The second [3,1]D level of four electrons on a many-valley donor of charge 6, by projecting the repulsion

In an isotropic effective-mass model, four electrons with spin and valley labels are bound to a fixed charge Z = 6. In the continuum and in effective hartree, H = Σᵢ(pᵢ²/2 − 6/rᵢ) + Σᵢ<ⱼ 1/rᵢⱼ. The sector [3,1]D has an orbital function of Young symmetry [3,1] (three electrons can share an orbital, but not four), L = 2 and even parity, with multiplets at E₁ ≤ E₂ ≤ …. Enclose E₂.

Bounds and ranges are rounded outwards (lower ends down, upper ends up), with the blocks' levels rounded down. The shares kept and each step's gap come from the printed numbers.

Without repulsion the orbitals lie at −18/n², and [3,1]D begins with 1s³3d at −56; 1s³4d at −55.125; 1s³5d at −54.72. So E₂ ≥ −55.125. As Z → ∞ the second level becomes 1s³4d. The hydrogenic Slater integrals of 1s³4d, in units of Z, are F⁰ = 5/8 for 1s²; F⁰ = 121973/1953125, G² = 32192/48828125 for 1s4d.

For a projector P on pair functions, Cauchy–Schwarz gives 1/r₁₂ ≥ P(P r₁₂ P)⁻¹P (Bazley). With a single function this replaces ⟨1/r₁₂⟩ by 1/⟨r₁₂⟩. At Z = 6 the six pairs of 1s³4d [3,1]D are:
pair | number | ⟨1/r₁₂⟩ | ⟨r₁₂⟩ | share kept
1s² [2]S | 3 | F⁰ = 3.750 | 0.3646 | 73%
1s4d [1,1]D | 2 | F⁰ − G²/5 = 0.3739 | 3.510 | 76%
1s4d [2]D | 1 | F⁰ + G²/5 = 0.3755 | 3.510 | 76%
Summed over pairs, that keeps 9.08 of a repulsion of 12.4.

Let P cover all pairs from 1s, 3d–4d, so that an electron outside this set feels no repulsion. Lower all omitted orbitals of each l to the first of them, written for instance ≥5d (Fox). This comparison Hamiltonian splits into blocks. The inner block, with all four in the set, has 62 states, starting at −46.276 and −45.707. The others have infinitely degenerate levels. Here are the lowest few, one for each symmetry of the core, which is named by its largest component:
1s³ [3]S + ≥5d: −45.772 − 18/25 ≥ −46.492
1s² [2]S + ≥2p, ≥2p: −33.258 − 18/4 − 18/4 ≥ −42.258
The first undercuts −45.707, so E₂ ≥ −46.492.

Next we add hydrogenic shells or compact orbitals r^(l+j) exp(−12r), j = 0, 1, …, whose one-electron levels are also replaced by lower bounds. Compact (1,1) means one s and one p in all. At each step E₂ lies above the lesser of the two block columns, and below full CI in the same orbitals, all verified in interval arithmetic. Gaps are relative to 11.300, the best CI energy's rise above −55.125, and times leave out the integrals and the other moves.
step | added | states | inner block's second level | lowest other block | CI | gap | seconds | other moves tried, and their gaps
1 | 1s, 3d–4d | 62 | −45.707 | [3]S + ≥5d at −46.492 | −42.261 | 37% | 0.2 | –
2 | compact (1,1) | 159 | −44.420 | [3]S + ≥5d at −45.201 | −42.556 | 23% | 0.1 | 5d–6d: 28%
3 | 5d–6d | 1117 | −44.766 | [3]S + ≥7d at −44.849 | −43.325 | 13% | 0.3 | compact (2,2,1): 16%
4 | compact (2,2,1) | 3603 | −44.237 | [3]S + ≥7d at −44.321 | −43.657 | 5.9% | 0.7 | 7d: 13%
5 | compact (3,3,2,1) | 12709 | −44.060 | [3]S + ≥7d at −44.143 | −43.780 | 3.2% | 2.6 | 7d: 5.1%
6 | compact (5,4,3,2) | 37839 | −43.992 | [3]S + ≥7d at −44.075 | −43.825 | 2.2% | 5.9 | 7d: 2.5%
Step 3 moves the limiting block's ≥5d to ≥7d, worth 18(1/25 − 1/49) = 0.353, and the bound, now set by [3]S + ≥7d, gains 0.352. The block [3]S + ≥7d still limits the last step. Further shells weren't added, within the limits set on the ladder. Thus −44.075 ≤ E₂ ≤ −43.825, from step 6.

These diagnostics are uncertified, and use unrounded values. The last CI state's repulsion of 10.2 comes mainly from the pair symmetries below. The fourth column is the share that the projection misses in each step's own CI state. The last is how far the second inner level, whichever state that then is, falls if this symmetry's repulsion is dropped.
symmetry | pairs | repulsion | missed at steps 1–6 | fall
[2]S | 3.00 | 9.66 | 27%, 6.6%, 6.6%, 2.9%, 2.0%, 1.6% | 10.3
[1,1]D | 2.00 | 0.376 | 20%, 21%, 0.50%, 0.51%, 0.49%, 0.46% | 0.511
[2]D | 1.00 | 0.189 | 21%, 21%, 0.53%, 0.57%, 0.53%, 0.49% | 0.223
In all 0.16 is missed, 98% of it in [2]S pairs, against a last gap of 0.250 that includes a drop of 0.083 to the block [3]S + ≥7d. Traces aside, the CI state (in brackets, the inner block's) has 2.997 (2.997) s, 0.003 (0.002) p and 1.000 (1.000) d electrons, and in unscreened orbitals it includes 68% (67%) 1s³5d, 14% (14%) 1s³6d, 11% (12%) 1s³3d and 2.0% (3.0%) 1s³4d.

The [3,1]D continuum starts at the lowest [3]S level of three electrons, which a separate calculation puts in [−43.56, −43.55]. So E₂ is bound by 0.26 to 0.53. Step 6's other eigenvalues put E₁ in [−44.215, −44.044]. With the inner block's next level in place of its second, the best step gives only E₃ ≥ −44.075, which proves no gap above E₂.

Beyond first order, Δ = E₂ + (49/32)Z² − 2.06222Z lies in [−1.324, −1.073]. Projection and CI at other charges give:
Z = 4 (1s, 2p, 3d–8d + 14 compact): E₂ in [−17.484, −17.321], Δ in [−1.233, −1.069]
Z = 10 (1s, 3d–6d + 14 compact): E₂ in [−133.910, −133.566], Δ in [−1.408, −1.063]